BH⁴⁺ at a bond length of 0.2: a two-sided bound from Temple's inequality, with a James–Coolidge function

Electrons 1 and 2 move around two fixed nuclei on the z axis: A, of charge 5, at z = −0.1, and B, of charge 1, at z = 0.1. The boron nucleus is A, not B. Electron 1's distances from them are a₁ and b₁, electron 2's are a₂ and b₂, u is the distance between the electrons, and ∇ acts on the coordinates of both. E is the ground-state energy. In atomic units, without the constant Coulomb energy between A and B,
  H = −∇²/2 + V, with V = −5/a₁ − 5/a₂ − 1/b₁ − 1/b₂ + 1/u.
The task is to bound E from both sides, without a basis set. Proved bounds are rounded outwards at each step, starting from unrounded values, and the window comes from the printed bounds.

Use the prolate spheroidal coordinates λ₁ = (a₁ + b₁)/0.2 and μ₁ = (a₁ − b₁)/0.2, let p₁ = λ₁² − μ₁², and likewise for electron 2, so that V = 1/u − 60λ₁/p₁ − 60λ₂/p₂ + 40μ₁/p₁ + 40μ₂/p₂. The ground state is unique and positive, so it is a function of λ₁, μ₁, λ₂, μ₂ and u that is symmetric in 1 and 2. With Δ = ∇²,
  |∇λ₁|² = 100(λ₁² − 1)/p₁, |∇μ₁|² = 100(1 − μ₁²)/p₁, |∇u|² = 2, Δλ₁ = 200λ₁/p₁, Δμ₁ = −200μ₁/p₁, Δu = 4/u,
  ∇λ₁·∇u = (λ₁(p₁ − λ₂² − μ₂² + 100u²) + 2λ₂μ₁μ₂)/(2up₁),
  ∇μ₁·∇u = −(μ₁(−p₁ − λ₂² − μ₂² + 100u²) + 2λ₁λ₂μ₂)/(2up₁),
and likewise with 1 and 2 exchanged. The other products of gradients are 0.

Let E₁ be the next level among states of this form. On these states (H − E)(H − E₁) ≥ 0, as no level lies between. For a trial state with mean ⟨H⟩ < E₁ and variance σ² = ⟨H²⟩ − ⟨H⟩², that gives
  ⟨H⟩ − σ²/(E₁ − ⟨H⟩) ≤ E ≤ ⟨H⟩ (Temple's inequality).
E₁ may be replaced by a proved lower bound that is still above ⟨H⟩, but not by a variational estimate, which is too high. So first bound E₁ from below.

Leaving out the repulsion can only lower each level, and leaves sums of two orbital energies. The two orbitals have opposite angular momenta about the axis, and a larger angular momentum costs more. The lowest such state of this form is 1σ², and every other is at least as high as 1σ2σ or 1π².

To bound the orbital energies from below, let T = (k² − ∇²)/2 for one electron, and let −U be its attraction to the nuclei. By the Birman–Schwinger principle, it has as many levels below −k²/2 as kT⁻¹U has eigenvalues above k. For one nucleus of charge Z, that operator's eigenvalues are Z/n, and its eigenfunctions are the Sturmians of shell n, which are hydrogen-like orbitals that all have the exponent k. Keep the shells n ≤ N on each nucleus, and raise its other eigenvalues to Z/(N + 1). The result is the constant 6/(N + 1) plus an operator of finite rank, whose eigenvalues come from the Sturmians' overlaps, such as (1 + kR) exp(−kR) for two 1s Sturmians a distance R apart. Solving for k, separately for each parity in x and y, gives these lower bounds:
  orbital | N = 1 | N = 2 | N = 3
  1σ | −16.58 | −16.43 | −16.39
  2σ | −4.83 | −4.64 | −4.63
  1π | −4.51 | −4.46 | −4.45
Those for N = 3 were verified in interval arithmetic. They give −21.02 for 1σ2σ and −8.90 for 1π², which proves E₁ ≥ −21.02.

Now take ψ = P exp(−S), with P a polynomial and S = α(λ₁ + λ₂) + β(μ₁ + μ₂). Then
  Hψ = (WP + ∇S·∇P − ΔP/2) exp(−S), with W = V + ΔS/2 − |∇S|²/2.
If every term of P has a factor 1 + u/2 or u², the pole 1/u cancels. The variance is the mean square of Hψ/ψ − ⟨H⟩, the deviation of the local energy. The tables of regions show where that is large, but do not steer the search. Each round screens the unused terms in a fixed list of 46, with rough integrals and exponents. It shortlists the three that look best and, at random, up to three that look poorer, optimizes these more accurately, and keeps whichever gives the least σ². From round 4 on, it also keeps the runner-up, not counting near-ties, if that cuts σ² by a further 12% or so. For each state that is kept, P is optimized again after S is rounded. These rounds are only computed, and the last state is then treated rigorously.

Start with S = 0.56(λ₁ + λ₂) + 0.42(μ₁ + μ₂) and P = 1 + u/2.
Then ⟨H⟩ ≈ −29.41 and σ² ≈ 2.6. Temple's correction is about 2.6/8.4 ≈ 0.31.

Round 1. Of five regions, which may overlap, these have the largest shares of the variance:
  region | probability | share of σ² | mean deviation there
  u < 0.2 | 12% | 24% | −0.7
  an electron within 0.1 of a nucleus | 22% | 58% | −0.2
  μ₁μ₂ > 0.4 | 15% | 26% | −1.2
With the parameters that minimize σ² for each shortlisted term:
  term | its coefficient | ⟨H⟩ | σ²
  μ₁μ₂(1 + u/2) | 0.011 | −29.41 | 2.56
  (1 + u/2)(λ₁μ₂² + λ₂μ₁²) | 0.0056 | −29.41 | 1.45
  (1 + u/2)(μ₁² + μ₂²) | 0.024 | −29.41 | 1.10
  (1 + u/2)(μ₁³ + μ₂³) | −0.0043 | −29.41 | 2.56
  (1 + u/2)(λ₁μ₁² + λ₂μ₂²) | 0.017 | −29.41 | 1.51
Keep (1 + u/2)(μ₁² + μ₂²). Rounded, S = 0.554(λ₁ + λ₂) + 0.406(μ₁ + μ₂) and P = (1 + u/2)(1 + 0.024(μ₁² + μ₂²)).
Then ⟨H⟩ ≈ −29.41 and σ² ≈ 1.1. Temple's correction is about 1.1/8.4 ≈ 0.13.

Round 2. Of five regions, which may overlap, these have the largest shares of the variance:
  region | probability | share of σ² | mean deviation there
  u < 0.2 | 11% | 27% | −1.1
  an electron within 0.1 of a nucleus | 21% | 29% | −0.1
  μ₁μ₂ > 0.4 | 15% | 22% | −0.7
With the parameters that minimize σ² for each shortlisted term:
  term | its coefficient | ⟨H⟩ | σ²
  u³ | −0.19 | −29.422 | 0.788
  u²(λ₁²μ₂ + λ₂²μ₁) | no gain (meaning under about 1%)
  (1 + u/2)(μ₁ + μ₂) | no gain
  u²(λ₁ + λ₂) | −0.019 | −29.421 | 0.786
  u²(λ₁λ₂μ₁ + λ₁λ₂μ₂) | no gain
  u² | −0.28 | −29.426 | 0.370
Keep u². Rounded, S = 0.546(λ₁ + λ₂) + 0.405(μ₁ + μ₂) and P = (1 + u/2)(1 + 0.027(μ₁² + μ₂²)) − 0.3u².
Then ⟨H⟩ ≈ −29.424 and σ² ≈ 0.38. Temple's correction is about 0.38/8.4 ≈ 0.045.

Round 3. Of five regions, which may overlap, these have the largest shares of the variance:
  region | probability | share of σ² | mean deviation there
  u < 0.2 | 12% | 18% | −0.2
  an electron within 0.1 of a nucleus | 22% | 37% | −0.1
  an electron over 0.5 from both nuclei | 16% | 30% | −0.6
With the parameters that minimize σ² for each shortlisted term:
  term | its coefficient | ⟨H⟩ | σ²
  (1 + u/2)(λ₁³ + λ₂³) | 0.00017 | −29.430 | 0.287
  (1 + u/2)(λ₁² + λ₂²) | 0.0019 | −29.431 | 0.287
  (1 + u/2)(μ₁³ + μ₂³) | 0.0029 | −29.426 | 0.346
  (1 + u/2)(λ₁μ₂ + λ₂μ₁) | −0.0010 | −29.427 | 0.364
  u³ | 0.18 | −29.429 | 0.280
  μ₁μ₂(1 + u/2) | 0.0033 | −29.427 | 0.364
Keep u³. Rounded, S = 0.545(λ₁ + λ₂) + 0.404(μ₁ + μ₂) and P = (1 + u/2)(1 + 0.027(μ₁² + μ₂²)) − 0.4u² + 0.18u³.
Then ⟨H⟩ ≈ −29.430 and σ² ≈ 0.29. Temple's correction is about 0.29/8.4 ≈ 0.035.

Round 4. Of five regions, which may overlap, these have the largest shares of the variance:
  region | probability | share of σ² | mean deviation there
  an electron within 0.1 of a nucleus | 21% | 48% | −0.2
  an electron over 0.5 from both nuclei | 16% | 24% | −0.3
  μ₁μ₂ > 0.4 | 15% | 21% | within ±0.05
With the parameters that minimize σ² for each shortlisted term:
  term | its coefficient | ⟨H⟩ | σ²
  u²(λ₁² + λ₂²) | no gain
  u²(λ₁μ₂² + λ₂μ₁²) | no gain
  (1 + u/2)(λ₁ + λ₂) | 0.045 | −29.429 | 0.258
  λ₁λ₂(1 + u/2) | −0.0015 | −29.430 | 0.250
  (1 + u/2)(λ₁² + λ₂²) | 0.0013 | −29.431 | 0.242
One more, within 2% of the best, is left out of the table.
The table's best two together give σ² ≈ 0.210.
Keep (1 + u/2)(λ₁² + λ₂²) and λ₁λ₂(1 + u/2). Rounded, S = 0.544(λ₁ + λ₂) + 0.405(μ₁ + μ₂) and P = (1 + u/2)(1 + 0.026(μ₁² + μ₂²) + 0.001(λ₁² + λ₂²) − 0.0017λ₁λ₂) − 0.46u² + 0.2u³.
Then ⟨H⟩ ≈ −29.432 and σ² ≈ 0.21. Temple's correction is about 0.21/8.4 ≈ 0.025.

Round 5. Of five regions, which may overlap, these have the largest shares of the variance:
  region | probability | share of σ² | mean deviation there
  u < 0.2 | 12% | 22% | within ±0.05
  an electron within 0.1 of a nucleus | 21% | 51% | within ±0.05
  μ₁μ₂ > 0.4 | 15% | 23% | 0.1
With the parameters that minimize σ² for each shortlisted term:
  term | its coefficient | ⟨H⟩ | σ²
  u⁴ | −0.14 | −29.432 | 0.193
  (1 + u/2)(λ₁μ₁ + λ₂μ₂) | 0.0043 | −29.434 | 0.186
  (1 + u/2)(λ₁³ + λ₂³) | no gain
One more, within 2% of the best, is left out of the table.
Keep (1 + u/2)(λ₁μ₁ + λ₂μ₂). Rounded, S = 0.543(λ₁ + λ₂) + 0.406(μ₁ + μ₂) and P = (1 + u/2)(1 + 0.027(μ₁² + μ₂²) + 0.001(λ₁² + λ₂²) − 0.0017λ₁λ₂ + 0.004(λ₁μ₁ + λ₂μ₂)) − 0.46u² + 0.2u³.
Then ⟨H⟩ ≈ −29.433 and σ² ≈ 0.19. Temple's correction is about 0.19/8.4 ≈ 0.023.

Round 6. With the parameters that minimize σ² for each shortlisted term:
  term | its coefficient | ⟨H⟩ | σ²
  (1 + u/2)(μ₁³ + μ₂³) | 0.0034 | −29.434 | 0.156
  u⁴ | −0.14 | −29.434 | 0.170
  u²(μ₁³ + μ₂³) | 0.012 | −29.434 | 0.170
  u²(λ₁μ₁ + λ₂μ₂) | no gain
  u²(λ₁μ₁² + λ₂μ₂²) | no gain
Keep (1 + u/2)(μ₁³ + μ₂³). Rounded, S = 0.543(λ₁ + λ₂) + 0.411(μ₁ + μ₂) and P = (1 + u/2)(1 + 0.028(μ₁² + μ₂²) + 0.0014(λ₁² + λ₂²) − 0.0016λ₁λ₂ + 0.0054(λ₁μ₁ + λ₂μ₂) + 0.0035(μ₁³ + μ₂³)) − 0.46u² + 0.2u³.
Then ⟨H⟩ ≈ −29.433 and σ² ≈ 0.16. Temple's correction is about 0.16/8.4 ≈ 0.019.

Round 7. Of five regions, which may overlap, these have the largest shares of the variance:
  region | probability | share of σ² | mean deviation there
  u < 0.2 | 12% | 28% | −0.1
  an electron within 0.1 of a nucleus | 21% | 48% | −0.1
  μ₁μ₂ > 0.4 | 15% | 29% | within ±0.05
With the parameters that minimize σ² for each shortlisted term:
  term | its coefficient | ⟨H⟩ | σ²
  u⁴ | −0.13 | −29.434 | 0.140
  (1 + u/2)(λ₁²λ₂ + λ₁λ₂²) | −0.00023 | −29.434 | 0.143
  (1 + u/2)(λ₁λ₂μ₁ + λ₁λ₂μ₂) | −0.00063 | −29.434 | 0.146
  u²(λ₁λ₂μ₁ + λ₁λ₂μ₂) | −0.00067 | −29.434 | 0.152
Keep u⁴. Rounded, S = 0.543(λ₁ + λ₂) + 0.411(μ₁ + μ₂) and P = (1 + u/2)(1 + 0.028(μ₁² + μ₂²) + 0.0014(λ₁² + λ₂²) − 0.0016λ₁λ₂ + 0.005(λ₁μ₁ + λ₂μ₂) + 0.004(μ₁³ + μ₂³)) − 0.55u² + 0.4u³ − 0.13u⁴.
Then ⟨H⟩ ≈ −29.434 and σ² ≈ 0.14. Temple's correction is about 0.14/8.4 ≈ 0.017.

Round 8. With the parameters that minimize σ² for each shortlisted term:
  term | its coefficient | ⟨H⟩ | σ²
  u²(λ₁ + λ₂) | 0.017 | −29.434 | 0.128
  u³(λ₁μ₂ + λ₂μ₁) | no gain
  u²(λ₁μ₂ + λ₂μ₁) | no gain
Two more, within 2% of the best, are left out of the table.
Keep u²(λ₁ + λ₂). Rounded, S = 0.54(λ₁ + λ₂) + 0.41(μ₁ + μ₂) and P = (1 + u/2)(1 + 0.028(μ₁² + μ₂²) + 0.0009(λ₁² + λ₂²) − 0.0025λ₁λ₂ + 0.005(λ₁μ₁ + λ₂μ₂) + 0.0033(μ₁³ + μ₂³)) − 0.6u² + 0.33u³ − 0.16u⁴ + 0.016u²(λ₁ + λ₂).
Then ⟨H⟩ ≈ −29.434 and σ² ≈ 0.13. Temple's correction is about 0.13/8.4 ≈ 0.015.

Round 9. Of five regions, which may overlap, these have the largest shares of the variance:
  region | probability | share of σ² | mean deviation there
  u < 0.2 | 12% | 26% | 0.1
  an electron within 0.1 of a nucleus | 21% | 49% | within ±0.05
  μ₁μ₂ > 0.4 | 15% | 29% | 0.1
With the parameters that minimize σ² for each shortlisted term:
  term | its coefficient | ⟨H⟩ | σ²
  (1 + u/2)(λ₁λ₂μ₁ + λ₁λ₂μ₂) | −0.00071 | −29.434 | 0.115
  u²(λ₁² + λ₂²) | −0.0019 | −29.434 | 0.119
  u²(μ₁³ + μ₂³) | 0.0045 | −29.434 | 0.126
  u²(μ₁² + μ₂²) | −0.014 | −29.434 | 0.118
The table's best two together give σ² ≈ 0.102.
Keep (1 + u/2)(λ₁λ₂μ₁ + λ₁λ₂μ₂) and u²(μ₁² + μ₂²). Rounded, S = 0.536(λ₁ + λ₂) + 0.41(μ₁ + μ₂) and P = (1 + u/2)(1 + 0.03(μ₁² + μ₂²) + 0.0006(λ₁² + λ₂²) − 0.0036λ₁λ₂ + 0.008(λ₁μ₁ + λ₂μ₂) + 0.003(μ₁³ + μ₂³) − 0.0008(λ₁λ₂μ₁ + λ₁λ₂μ₂)) − 0.6u² + 0.34u³ − 0.16u⁴ + 0.02u²(λ₁ + λ₂) − 0.02u²(μ₁² + μ₂²).
Then ⟨H⟩ ≈ −29.434 and σ² ≈ 0.10. Temple's correction is about 0.10/8.4 ≈ 0.012.

Round 10. With the parameters that minimize σ² for each shortlisted term:
  term | its coefficient | ⟨H⟩ | σ²
  u²(λ₁² + λ₂²) | −0.0020 | −29.434 | 0.0911
  λ₁λ₂u² | 0.0012 | −29.434 | 0.100
  μ₁μ₂(1 + u/2) | −0.0026 | −29.434 | 0.0985
  μ₁μ₂u² | −0.016 | −29.434 | 0.0982
  u³(μ₁³ + μ₂³) | no gain
  (1 + u/2)(λ₁μ₂ + λ₂μ₁) | no gain
Keep u²(λ₁² + λ₂²). Rounded, S = 0.537(λ₁ + λ₂) + 0.41(μ₁ + μ₂) and P = (1 + u/2)(1 + 0.03(μ₁² + μ₂²) + 0.001(λ₁² + λ₂²) − 0.004λ₁λ₂ + 0.008(λ₁μ₁ + λ₂μ₂) + 0.004(μ₁³ + μ₂³) − 0.0009(λ₁λ₂μ₁ + λ₁λ₂μ₂)) − 0.63u² + 0.26u³ − 0.08u⁴ + 0.035u²(λ₁ + λ₂) − 0.016u²(μ₁² + μ₂²) − 0.002u²(λ₁² + λ₂²).
Then ⟨H⟩ ≈ −29.434 and σ² ≈ 0.093. Temple's correction is about 0.093/8.4 ≈ 0.011.
One more round still finds a gain, but only 10 rounds were planned, so stop here.

For the last state kept, Neumann's expansion of 1/u reduces the integrals to one dimension, where they were enclosed in interval arithmetic. One term of (Hψ)² has a factor 1/u², which that expansion can't treat. It is the square of a vector's component along the line between the electrons, and where they are close it was bounded by the whole vector's square, which adds a little to the variance. The result is ⟨H⟩ ≈ −29.43428 and σ² ≤ 0.0937. Temple's correction is at most 0.0937/8.41 ≤ 0.0112, which proves −29.4455 ≤ E ≤ −29.4342, a window of 0.011.